Stability against breakup of charges (+4, −1, −1, −2) of masses (5, 1.5, 1.5, 1) in a plane

Four point charges move in a continuous plane, with H = Σ pᵢ²/2mᵢ + Σᵢ<ⱼ qᵢqⱼ/rᵢⱼ and ħ = 1. Particles 1 to 4 have charges +4, −1, −1, −2 and masses 5, 1.5, 1.5, 1. E is the bottom of the spectrum, at zero total momentum, with identical particles symmetric in space. Labels such as 12 name groups of particles. Is there a bound state, and by how much?

All bounds are rounded outwards (lower ones down, upper ones up). Percentages come from the printed numbers and, except the first trial function's, are rounded down.

By the HVZ theorem the continuum starts at the lowest breakup into two fragments. A trial energy proves binding only against lower bounds on those. A fragment with no attraction counts as 0, and a pair with attraction −g/r and ν = 1/mᵢ + 1/mⱼ has −2g²/ν. Triples are bounded below by a verified local energy (Barta) or by their pairs. Upper bounds come from Gaussians or from their own breakups. Rounded outwards:
12, 13: g = 4, ν = 13/15, energy [−36.924, −36.923]
14: g = 8, ν = 1.2, energy [−106.667, −106.666]
123: [−64.005, −63.852], at least 72% below its pair 12
124, 134: [−121.343, −121.003], at least 13% below its pair 14

The breakups, up to symmetry, are:
fragments | their charges | energy
124 + 3 | +1, −1 | [−121.343, −121.003]
14 + 23 | +2, −2 | [−106.667, −106.666]
123 + 4 | +2, −2 | [−64.005, −63.852]
12 + 34 | +3, −3 | [−36.924, −36.923]
234 + 1 | −4, +4 | 0
The lowest is 124 + 3. If the lowest breakup has oppositely charged fragments, their 1/r tail binds them. Here every breakup is of that type. So the system is bound whatever a trial function gives.

A first trial function is exp(−Σ aᵢⱼrᵢⱼ²), with a₁₂ = a₁₃ = 8.0, a₁₄ = 67 and the rest zero. Its kinetic energy is Σaν ≈ (2 × 8.0 × 13/15 + 67 × 1.2) ≈ 94.3. Each ⟨1/r⟩ is √(2π/Ω), where Ω is the pair's resistance in a network of conductances aᵢⱼ: Ω₁₂ = Ω₁₃ = 0.1250, Ω₁₄ = 0.01493, Ω₂₃ = 0.2500, Ω₂₄ = Ω₃₄ = 0.1399. The potential energy is −8 × 7.090 − 8 × 20.51 + 5.013 + 4 × 6.702 ≈ −189.0. The total, about −94.7, is 22% short of −121.343.

Sums of such Gaussians, symmetrized and with every aᵢⱼ locally optimized as a random search adds terms, under a growing cap on their widths, give in ball arithmetic the upper bounds U. Margins are relative, and rounded down.
Gaussians | U | margin below −121.343 | below −121.003 (no proof) | seconds
1 | −97.6 | −19.6% | −19.4% | 0.01
3 | −120.3 | −0.860% | −0.581% | 0.05
8 | −127.0 | 4.66% | 4.95% | 0.2
20 | −128.378 | 5.79% | 6.09% | 0.8
60 | −128.612 | 5.99% | 6.28% | 2.3
200 | −128.630 | 6.00% | 6.30% | 10

U first passes −121.343 with eight Gaussians. The system is bound, by at least 7.28. A separate splitting of H into triples gives E ≥ −130.53, so the binding energy is at most 9.53.

In the last trial state (⟨1/r⟩ is rounded so as to raise the energy, and ⟨r⟩ is uncertified):
pairs | qᵢqⱼ | ⟨1/r⟩ | ⟨r⟩ | ⟨r⟩ of the pair alone
12, 13 | −4 | 12.204 | 0.185 | 0.108
14 | −8 | 25.120 | 0.0818 | 0.0750
23 | +1 | 6.3650 | 0.274 | –
24, 34 | +2 | 8.7431 | 0.208 | –